Closed-walk bounds for the Γ-matrix Kitaev model on the breathing pyrochlore lattice, K = (2, 3)

Eight-level systems, each with seven anticommuting Hermitian matrices Γ that square to 1, sit on the infinite breathing pyrochlore lattice. Its 3D cell has four sites (A1 to A4), and A2(0,0,1) is A2 shifted by (0,0,1) cells. Each cell's twelve bonds form two symmetry classes:
class 1, K₁ = 2: A1–A2, A1–A3, A1–A4, A2–A3, A2–A4, A3–A4 (making tetrahedra)
class 2, K₂ = 3: A1–A2(0,0,1), A1–A3(0,−1,0), A1–A4(−1,0,0), A2–A3(0,−1,−1), A2–A4(−1,0,−1), A3–A4(−1,1,0) (making tetrahedra)
A site uses a different Γ for each of its bonds in H = Σ K ΓᵢΓⱼ. Bound the ground-state energy per site, e, without assuming a flux sector.

Bounds are rounded outwards (lower ones down, upper ones up). Gaps come from the printed bounds.

Kitaev's mapping turns H into free Majorana fermions with conserved bond signs uᵢⱼ = −uⱼᵢ = ±1. For the best signs, e = −⟨|ε|⟩/2, averaged over the eigenvalues ε of Mᵢⱼ = iKuᵢⱼ. Row sums show |ε| ≤ 15. The moments μₙ = ⟨εⁿ⟩ count closed walks, and odd loops cancel against their reverses. Let w₁, w₂, w₃ be the mean product of iu around these loops, from −1 (π flux) to 1:
w₁: A1–A2(0,0,1)–A3(0,−1,0)–A4(−1,0,0), three squares a cell
w₂: A1–A2–A3–A4, three squares a cell
w₃: A1–A3–A2(0,1,1)–A1(0,1,1)–A3(0,0,1)–A2(0,0,1), four hexagons a cell
With ΣK² = 39 at A1,
  μ₂ = 39
  μ₄ = 2751 + 486w₁ + 96w₂
  μ₆ = 228501 + 74358w₁ + 19008w₂ + 2592w₃
  μ₈ = 20599653 + 9252468w₁ + 2863488w₂ + 673920w₃ + 1959552v
where −1 ≤ v ≤ 1 averages the 330 further loops a cell that 8 steps can trace.

Cauchy–Schwarz gives e ≥ −√μ₂/2 ≥ −3.1225. An even polynomial that touches t = |ε| from above at 4 and 8 uses more:
  180224 + 19200t² − 192t⁴ + t⁶ − 110592t = (t − 4)²(t − 8)²(176 + 24t + t²) ≥ 0.
Averaging gives 110592⟨|ε|⟩ ≤ 629333 − 18954w₁ + 576w₂ + 2592w₃, which is at most 651455, at w₁ = −1, w₂ = 1 and w₃ = 1. So e ≥ −651455/221184 > −2.9454.

For a trial sector, take u = 1 along each bond as listed, but −1 on A1–A3, A1–A3(0,−1,0), A2–A3(0,−1,−1), A2–A4(−1,0,−1), A1(0,0,1)–A2(0,0,1), A1(0,0,1)–A4(0,0,1), A1(0,0,1)–A3(0,−1,1), A3(0,0,1)–A4(−1,1,1), A1(0,0,2)–A3(0,0,2), A1(0,0,3)–A3(0,0,3), A1(0,0,3)–A4(−1,0,3) and A2(0,0,3)–A3(0,−1,2), repeated by (1,0,0), (1,−1,1) and (0,2,2). Then w₁ = −1, w₂ = −1 and w₃ = 1, and this sector has μ₄ = 2169 and μ₆ = 137727. Hölder's inequality gives e ≤ −√(μ₂³/μ₄)/2 ≤ −2.6147, and polynomials under |ε| of degree 8 and 32 give −2.8496 and −2.9224. An uncertified band sum is −2.9225.

Any even polynomial above |ε| on [0, 15] bounds e from below once every loop is given its worst flux. A linear program picks one of each degree, and Sturm's theorem checks it. An entry keeps the bound of an earlier polynomial, of the same or a lower degree, where that is higher. The last two columns describe the uncertified optimum, and like the gap they use the loop relations.
degree | loop types | e ≥ | with loop relations | relative gap to −2.9224 | touches at t | w₁, w₂, w₃
2 | 0 | −3.1225 | −3.1225 | 6.8% | 6.2 | –
4 | 2 | −3.0629 | −3.0629 | 4.8% | 6.0, 15.0 | −1, −1
6 | 3 | −2.9397 | −2.9397 | 0.59% | 4.0, 8.2 | −1, −0.91, 1
8 | 23 | −2.9397 | −2.9367 | 0.49% | 3.9, 8.1, 15.0 | −1, −1, 1
10 | 222 | −2.9397 | −2.9262 | 0.13% | 3.5, 6.9, 8.6 | −0.99, −0.99, 1
The 3255 loop relations at degree 10 are among the linear inequalities that follow when two loops' signs fix that of a third.

The best lower bound is the table's entry for degree 10 with loop relations, from a separate polynomial that isn't printed. So −2.9262 ≤ e ≤ −2.9224. At degree 10 with the loop relations, w₁ ≥ −0.94 would force e ≥ −2.9220, so over 97% of those squares have π flux; and w₂ ≥ −0.12 would force e ≥ −2.9223, so over 56% of those squares have π flux; and w₃ ≤ 0.66 would force e ≥ −2.9222, so over 83% of those hexagons have zero flux.